Weighted Anderson clusters for the spin-3/2 Heisenberg J₁–J₃ chain

Each site n ∈ ℤ has a spin Sₙ of length 3/2 (ħ = 1), and

H = Σₙ [Sₙ·Sₙ₊₁ + Sₙ·Sₙ₊₃].

Bound the ground-state energy per site, e, by sharing each coupling among its copies in a finite cluster, equally and then optimally.

Gaps and percentage ranges come from the printed, rounded bounds, and the ranges are rounded outwards (lower ends down, upper ends up).

If the translates of K add up to H, then e is at least K's lowest level. All bounds are verified and rounded outwards. On S₁…S₄, equal shares give

K = (1/3) (S₁·S₂ + S₂·S₃ + S₃·S₄) + S₁·S₄.

For total spin 0, with S₁ + S₂ of length 0, 1, 2 or 3, the matrix is [[−5/2, 5√3/3, 0, 0], [5√3/3, −5/2, 8√15/15, 0], [0, 8√15/15, −5/2, √35/5], [0, 0, √35/5, −5/2]]. The lowest sectors of K begin at −6.121 for total spin 0 (4 multiplets), −5.720 for 1 (9), −4.908 for 2 (11) and −3.651 for 3 (10). The lowest is a root of 48λ⁴ + 480λ³ + 1128λ² − 360λ − 1765. So e ≥ −6.121.

The lowest multiplet has ⟨S₁·S₂⟩ = −2.56, ⟨S₂·S₃⟩ = −3.31 and ⟨S₃·S₄⟩ = −2.56. To first order, moving part of a positive coupling to a copy with a higher mean raises the level. Optimizing and rounding gives

K = 0.5 S₁·S₂ + 0.5 S₃·S₄ + S₁·S₄.

For total spin 0, with S₁ + S₂ of length 0, 1, 2 or 3, the matrix is [[−15/4, 5√3/4, 0, 0], [5√3/4, −13/4, 2√15/5, 0], [0, 2√15/5, −9/4, 3√35/20], [0, 0, 3√35/20, −3/4]]. The lowest sectors of K begin at −6 for total spin 0, −5.797 for 1, −5.317 for 2 and −4.340 for 3. So e ≥ −6.

Matrix-product states of bond dimension χ give e ≤ −4.758 (χ = 2), −4.919 (χ = 4), −5.008 (χ = 8), −5.034 (χ = 16), −5.041 (χ = 32) and −5.043 (χ = 48). The table has each cluster's lower bound with equal shares, that level's total spin, and the bound with optimized shares. A gap is the distance to −5.043 as a fraction of |e| ≈ 5.043.

cluster | states | equal shares | total spin | gap | optimized | gap | time
S₁…S₄ | 256 | −6.121 | 0 | 21% | −6 | 19% | 0.02 s
S₁…S₅ | 1024 | −5.585 | 3/2 | 11% | −5.582 | 11% | 0.02 s
S₁…S₆ | 4096 | −5.610 | 0 | 11% | −5.582 | 11% | 0.4 s
S₁…S₇ | 16384 | −5.358 | 3/2 | 6.2% | −5.25001 | 4.1% | 2 s

So −5.25001 ≤ e ≤ −5.043. The lower bound comes from the row S₁…S₇, whose shares are listed below. On S₁…S₆ optimizing gains 0.028. With the rest kept equal, reweighting Sₙ·Sₙ₊₁ alone recovers over 99.9% of the unrounded gain; Sₙ·Sₙ₊₃ alone, 70% (separate gains need not add up).

On S₁…S₇, the rounded shares below, listed from left to right, prove e ≥ −5.25001. At the optimum, some state of the lowest level gives all copies of a term one mean. The means are uncertified.

term | copies' means at equal shares | new shares | common mean at the optimum | trial state
Sₙ·Sₙ₊₁ | −2.68, −2.57, −2.43, −2.43, −2.57, −2.68 | 0, 0, 0.5, 0.5, 0, 0 | −2.625 | −2.560
Sₙ·Sₙ₊₃ | −2.74, −2.86, −2.86, −2.74 | 0.5, 0, 0, 0.5 | −2.625 | −2.484

The classical energy is −4.5, so fluctuations deepen it by 12.0 to 16.7%. Linear spin-wave theory gives −5.0294, above [−5.25001, −5.043].

With coupling J on Sₙ·Sₙ₊₃, the cluster S₁…S₄ has these rounded best shares. The upper bounds use χ ≤ 16.

J | equal-share bound | shares of Sₙ·Sₙ₊₁ | e ≥ | e ≤
0.25 | −3.753 | 0.31, 0.38, 0.31 | −3.751 | −3.293
0.5 | −4.510 | 0.375, 0.25, 0.375 | −4.5 | −3.839
1.5 | −7.808 | 0.6, −0.2, 0.6 | −7.503 | −6.294
2 | −9.542 | 0.6, −0.2, 0.6 | −9.068 | −7.590